Ground-state bootstrap of a ring of quartic oscillators with one diagonal

On the whole of ℝ⁴, with ħ = 1, H = 0.5p_x² + 0.5p_y² + 0.25p_z² + 0.5p_w² + V and
  V = 0.5(x² + y² + z² + w²) + 0.5(x⁴ + y⁴ + z⁴ + w⁴) + 0.5(x²w² + x²y² + x²z² + z²w²) + 0.5(y − z)⁴ − x.
Bound the ground energy E₀ on both sides.

Bounds, including derived ones, are rounded outwards (lower ones down, upper ones up). Widths and growth factors come from the printed numbers, and keep two significant digits.

Expanded, V = 0.5x⁴ + 0.5x²y² + 0.5x²z² + 0.5x²w² + y⁴ − 2y³z + 3y²z² − 2yz³ + z⁴ + 0.5z²w² + 0.5w⁴ + 0.5x² + 0.5y² + 0.5z² + 0.5w² − x. The ground state is invariant under w → −w and (y, z) → (−y, −z). The partial derivatives of V are
  V_x = 2x³ + xy² + xz² + xw² + x − 1
  V_y = x²y + 4y³ − 6y²z + 6yz² − 2z³ + y
  V_z = x²z − 2y³ + 6y²z − 6yz² + 4z³ + zw² + z
  V_w = x²w + z²w + 2w³ + w
Stationarity, ⟨[H, O]⟩ = 0, gives
  O = xp_x: ⟨p_x²⟩ = 2⟨x⁴⟩ + ⟨x²y²⟩ + ⟨x²z²⟩ + ⟨x²w²⟩ + ⟨x²⟩ − ⟨x⟩
  O = yp_y: ⟨p_y²⟩ = ⟨x²y²⟩ + 4⟨y⁴⟩ − 6⟨y³z⟩ + 6⟨y²z²⟩ − 2⟨yz³⟩ + ⟨y²⟩
  O = zp_z: ⟨p_z²⟩ = 2⟨x²z²⟩ − 4⟨y³z⟩ + 12⟨y²z²⟩ − 12⟨yz³⟩ + 8⟨z⁴⟩ + 2⟨z²w²⟩ + 2⟨z²⟩
  O = wp_w: ⟨p_w²⟩ = ⟨x²w²⟩ + ⟨z²w²⟩ + 2⟨w⁴⟩ + ⟨w²⟩
  O = p_x: 2⟨x³⟩ + ⟨xy²⟩ + ⟨xz²⟩ + ⟨xw²⟩ + ⟨x⟩ − 1 = 0
  O = 0.5yp_z − zp_y: −0.5⟨x²yz⟩ − ⟨y⁴⟩ − ⟨y³z⟩ + 3⟨y²z²⟩ − 4⟨yz³⟩ + 0.5⟨yzw²⟩ + 2⟨z⁴⟩ − 0.5⟨yz⟩ = 0
So E₀ = ⟨ε⟩, with ε = 1.5x⁴ + 1.5x²y² + 1.5x²z² + 1.5x²w² + 3y⁴ − 6y³z + 9y²z² − 6yz³ + 3z⁴ + 1.5z²w² + 1.5w⁴ + x² + y² + z² + w² − 1.5x.

Every state has ⟨O†O⟩ ≥ 0, and the ground state also has ⟨O†[H, O]⟩ ≥ 0, as O cannot lower its energy. For O = ∂_x + W, with a polynomial W, these are ⟨P⟩ ≥ 0 and ⟨N⟩ ≥ 0, where
  P = xV_x + W² − W_x, N = ½V_xx − 2WV_x + 0.5W_x² + 0.5W_y² + 0.25W_z² + 0.5W_w², and likewise in the other variables, with their own ⟨p²⟩ from above as the first term of P.

From below:
  O = ∂_x − 0.7 + 1.5x + 0.3x² + 0.2y² + 0.2z² + 0.2w²: P₁ = 2.09x⁴ + 1.12x²y² + 1.12x²z² + 1.12x²w² + 0.04y⁴ + 0.08y²z² + 0.08y²w² + 0.04z⁴ + 0.08z²w² + 0.04w⁴ + 0.9x³ + 0.6xy² + 0.6xz² + 0.6xw² + 2.83x² − 0.28y² − 0.28z² − 0.28w² − 3.7x − 1.01
  O = ∂_y + 1.8y − 0.3z: P₂ = x²y² + 4y⁴ − 6y³z + 6y²z² − 2yz³ + 4.24y² − 1.08yz + 0.09z² − 1.8
  O = ∂_z − 0.3y + 2.6z: P₃ = 2x²z² − 4y³z + 12y²z² − 12yz³ + 8z⁴ + 2z²w² + 0.09y² − 1.56yz + 8.76z² − 2.6
  O = ∂_w + 1.5w: P₄ = x²w² + z²w² + 2w⁴ + 3.25w² − 1.5
  ε − 0.5P₁ − 0.5P₂ − 0.25P₃ − 0.5P₄ = 0.455x⁴ + 0.44x²y² + 0.44x²z² + 0.44x²w² + 0.98y⁴ − 2y³z + 2.96y²z² − 0.04y²w² − 2yz³ + 0.98z⁴ + 0.46z²w² + 0.48w⁴ − 0.45x³ − 0.3xy² − 0.3xz² − 0.3xw² − 0.415x² − 1.0025y² + 0.93yz − 1.095z² − 0.485w² + 0.35x + 2.805
This equals 2.37 + vᵀGv, where the positive pivots of G's Gaussian elimination show that it is a sum of squares:
  v = (w², z², yz, y², x², x, 1), G = [0.48, 0.23, 0, −0.02, 0.22, −0.15, −0.2425; 0.23, 0.98, −1, 0.83, 0.22, −0.15, −0.5475; 0, −1, 1.3, −1, 0, 0, 0.465; −0.02, 0.83, −1, 0.98, 0.22, −0.15, −0.50125; 0.22, 0.22, 0, 0.22, 0.455, −0.225, −0.32; −0.15, −0.15, 0, −0.15, −0.225, 0.225, 0.175; −0.2425, −0.5475, 0.465, −0.50125, −0.32, 0.175, 0.435], pivots ≈ 0.48, 0.87, 0.15, 0.16, 0.085, 0.045, 0.013
Hence E₀ ≥ 2.37.

From above:
  O = ∂_x + 2.2x: N₅ = −8.8x⁴ − 4.4x²y² − 4.4x²z² − 4.4x²w² − 1.4x² + 0.5y² + 0.5z² + 0.5w² + 4.4x + 2.92
  O = ∂_y + 2.6y − 0.4z: N₆ = −5.2x²y² + 0.8x²yz − 20.8y⁴ + 34.4y³z − 36y²z² + 15.2yz³ − 1.6z⁴ + 0.5x² + 0.8y² − 5.2yz + 3z² + 3.92
  O = ∂_z − 0.4y + 3.5z: N₇ = 0.8x²yz − 7x²z² − 1.6y⁴ + 18.8y³z − 46.8y²z² + 45.2yz³ + 0.8yzw² − 28z⁴ − 7z²w² + 0.5x² + 3y² − 5.2yz − z² + 0.5w² + 3.6425
  O = ∂_w + 2w: N₈ = −4x²w² − 4z²w² − 8w⁴ + 0.5x² + 0.5z² − w² + 2.5
  −ε − 0.24N₅ − 0.23N₆ − 0.16N₇ − 0.27N₈ − 0.17V_x = 0.612x⁴ + 0.752x²y² − 0.312x²yz + 0.676x²z² + 0.636x²w² + 2.04y⁴ − 4.92y³z + 6.768y²z² − 4.728yz³ − 0.128yzw² + 1.848z⁴ + 0.7z²w² + 0.66w⁴ − 0.34x³ − 0.17xy² − 0.17xz² − 0.17xw² − 0.994x² − 1.784y² + 2.028yz − 1.785z² − 0.93w² + 0.274x − 2.6902
This equals −3.48 + vᵀGv:
  v = (w², z², yz, y², x², x, 1), G = [0.66, 0.35, −0.064, 0, 0.318, −0.085, −0.465; 0.35, 1.848, −2.364, 1.5, 0.338, −0.085, −0.8925; −0.064, −2.364, 3.768, −2.46, −0.156, 0, 1.014; 0, 1.5, −2.46, 2.04, 0.376, −0.085, −0.892; 0.318, 0.338, −0.156, 0.376, 0.612, −0.17, −0.53; −0.085, −0.085, 0, −0.085, −0.17, 0.066, 0.137; −0.465, −0.8925, 1.014, −0.892, −0.53, 0.137, 0.7898], pivots ≈ 0.66, 1.7, 0.50, 0.43, 0.20, 0.015, 0.018
Hence E₀ ≤ 3.48.

Give weight 1 to x, y, z and w and weight 2 to each momentum. Both conditions, for all O up to a total weight, and stationarity, for products of two such O, form a semidefinite program in the moments. Its least and greatest ⟨H⟩ bound E₀, and its duals are checked exactly. The width between the bounds is relative to the zero-point energy, E₀ − min V ≈ 3.13.

constraints | free moments | lower | upper | width | seconds
⟨V⟩ with position moments only | 25 | −0.3554 | none | — | 0.05
weight 2, without ⟨O†[H, O]⟩ ≥ 0 | 23 | 2.42 | none | — | 0.07
weight 2 (19 operators) | 33 | 2.42 | 3.33 | 0.29 | 0.1
weight 3 (55 operators) | 119 | 2.7746 | 2.807 | 0.010 | 1
weight 4 (140 operators) | 293 | 2.7771911 | 2.77747 | 8.9×10⁻⁵ | 29

Trial states give E₀ ≤ 2.831 (Hartree product) and E₀ ≤ 2.7772011 (15 oscillator states a variable). The bootstrap's upper bound passes the first at weight 3.

With constraints left out at weight 3, each bound's distance from the opposite end of the best interval, [2.7771911, 2.7772011], grows by the factor in brackets:

restriction | lower | upper
no O above weight 2 mixes three variables | 2.7746 (×1.0) | 2.807 (×1.0)
⟨O†O⟩ only without momenta | 1.31 (×560) | 3.27 (×17)
no O of weight 3 acts on x | 2.692 (×33) | 2.94 (×5.5)
no O of weight 3 acts on z | 2.706 (×27) | 2.94 (×5.5)

The same constraints bound other means. The further columns are uncertified.

mean of | certified at weight 3 | a loose optimum at weight 2, without ⟨O†[H, O]⟩ ≥ 0 | Hartree product state
x | [0.2978, 0.3040] | 0.27 | 0.30
x² | [0.3509, 0.3568] | 0.37 | 0.35
y² | [0.2435, 0.2499] | 0.29 | 0.23
z² | [0.1771, 0.1810] | 0.20 | 0.16
w² | [0.2796, 0.2859] | 0.33 | 0.28
x²y² | [0.0822, 0.0904] | 0.080 | 0.081
z²w² | [0.0482, 0.0545] | 0.063 | 0.046
y²w² | [0.068, 0.079] | 0.095 | 0.065
x⁴ | [0.328, 0.340] | 0.25 | 0.33

The covariance of x² and y² is in [−0.007, 0.005], which leaves its sign open. The variance of y is at least 0.243, so the dipole sum rule makes its polarizability at least 4 × 0.243² ≥ 0.236. The harmonic approximation min V + ½Σω, with min V ≈ −0.355 and ω ≈ 0.82, 1.16, 1.16, 1.76, gives 2.095, which is provably too low.